Building the Kantorovich potential of four electrons on 10 sites of a square lattice

A finite lattice model has four electrons, at most one per site. The sites are A (3,0), B (2,1), C (3,1), D (0,2), E (1,2), F (2,2), G (3,2), H (4,2), J (2,3), K (3,3):

        A
      B C
  D E F G H
      J K

The screened pair energy 100 exp(−r/3)/r is rounded to w = 72, 44, 26, 21, 14, 12, 11, 8, 7 at squared distances r² = 1, 2, 4, 5, 8, 9, 10, 13, 16. The mean occupations are ρ = A 0.95, B 0.45, C 0.7, D 0.25, E 0.25, F 0.3, G 0.3, H 0.3, J 0.25, K 0.25. A plan is a mixture of configurations (lists of occupied sites) with these means, and V is the least mean repulsion of any plan. No quantum state with these occupations has less.

The pair energies are
   B  C  D  E  F  G  H  J  K
A 44 72  8 14 21 26 21 11 12
B    72 21 44 72 44 21 26 21
C       11 21 44 72 44 21 26
D          72 26 12  7 21 11
E             72 26 12 44 21
F                72 26 72 44
G                   72 44 72
H                      21 44
J                         72

Given any potential u on the sites, call a configuration's repulsion minus its sum of u its net energy. If c is the lowest of the 210 net energies, averaging gives V ≥ c + Σ u_i ρ_i. Start from the potential of ρ less the one unit of charge nearest the site (its own first), rounded: u = A 98, B 122, C 147, D 34, E 67, F 116, G 126, H 71, J 64, K 65. The lowest is ABDG, with c = 155 − 98 − 122 − 34 − 126 = −225, so V ≥ −225 + 402.3 = 177.3.

If every lowest configuration has at most k electrons in a set S, but ρ(S) > k, raising u on S by δ gains δ(ρ(S) − k), until a fuller configuration ties. Each step scans many sets for an S with a large gain. It lists the configurations that are lowest, then one that ties with them soonest and its present net energy.
1. S = CEHJ has ρ = 1.5 but gets none from ABDG. ABHJ has 2 there, at 144 − 98 − 122 − 71 − 64 = −211, so δ = 14/2 = 7. Now u = (98, 122, 154, 34, 74, 116, 126, 78, 71, 65), c = −225, V ≥ 187.8.
2. S = ABC has ρ = 2.1 but gets 2 from ABDG, ABHJ, ACEK. ABCJ has 3 there, at 246 − 98 − 122 − 154 − 71 = −199, so δ = 26. Now u = (124, 148, 180, 34, 74, 116, 126, 78, 71, 65), c = −277, V ≥ 190.4.
3. S = CDFGHJK has ρ = 2.35 but gets 2 from ABCJ, ABDG, ABHJ, ACEK. ACDF has 3 there, at 182 − 124 − 180 − 34 − 116 = −272, so δ = 5. Now u = (124, 148, 185, 39, 74, 121, 131, 83, 76, 70), c = −287, V ≥ 192.15.
4. S = ACGH has ρ = 2.25 but gets 2 from ABCJ, ABDG, ABHJ, ACDF, ACEK, BCHJ. ACFH has 3 there, at 228 − 124 − 185 − 121 − 83 = −285, so δ = 2. Now u = (126, 148, 187, 39, 74, 121, 133, 85, 76, 70), c = −291, V ≥ 192.65.
5. S = FGJK has ρ = 1.1 but gets 1 from ABCJ, ABDG, ABHJ, ACDF, ACEK, ACFH, BCHJ. ABGJ has 2 there, at 195 − 126 − 148 − 133 − 76 = −288, so δ = 3. Now u = (126, 148, 187, 39, 74, 124, 136, 85, 79, 73), c = −294, V ≥ 192.95.

The lowest configurations can now be mixed into ρ, and such a plan attains the bound:
probability | configuration | repulsion | sum of u
0.25 | ACEK | 72 + 14 + 12 + 21 + 26 + 21 = 166 | 460
0.25 | ACFH | 72 + 21 + 21 + 44 + 44 + 26 = 228 | 522
0.2 | ABDG | 44 + 8 + 26 + 21 + 44 + 12 = 155 | 449
0.1 | ABCJ | 44 + 72 + 11 + 72 + 26 + 21 = 246 | 540
0.1 | ABGJ | 44 + 26 + 11 + 44 + 26 + 44 = 195 | 489
0.05 | ACDF | 72 + 8 + 21 + 11 + 44 + 26 = 182 | 476
0.05 | BCHJ | 72 + 21 + 26 + 44 + 21 + 21 = 205 | 499
Hence V = 0.25·166 + 0.25·228 + 0.2·155 + 0.1·246 + 0.1·195 + 0.05·182 + 0.05·205 = 192.95, which is 69.27 below the mean field, Σ_{i<j} w_ij ρ_i ρ_j = 262.22. Relative to that 69.27, the gap was 23% initially, 7.4% after step 1, 1.2% after step 3 and 0.43% after step 4.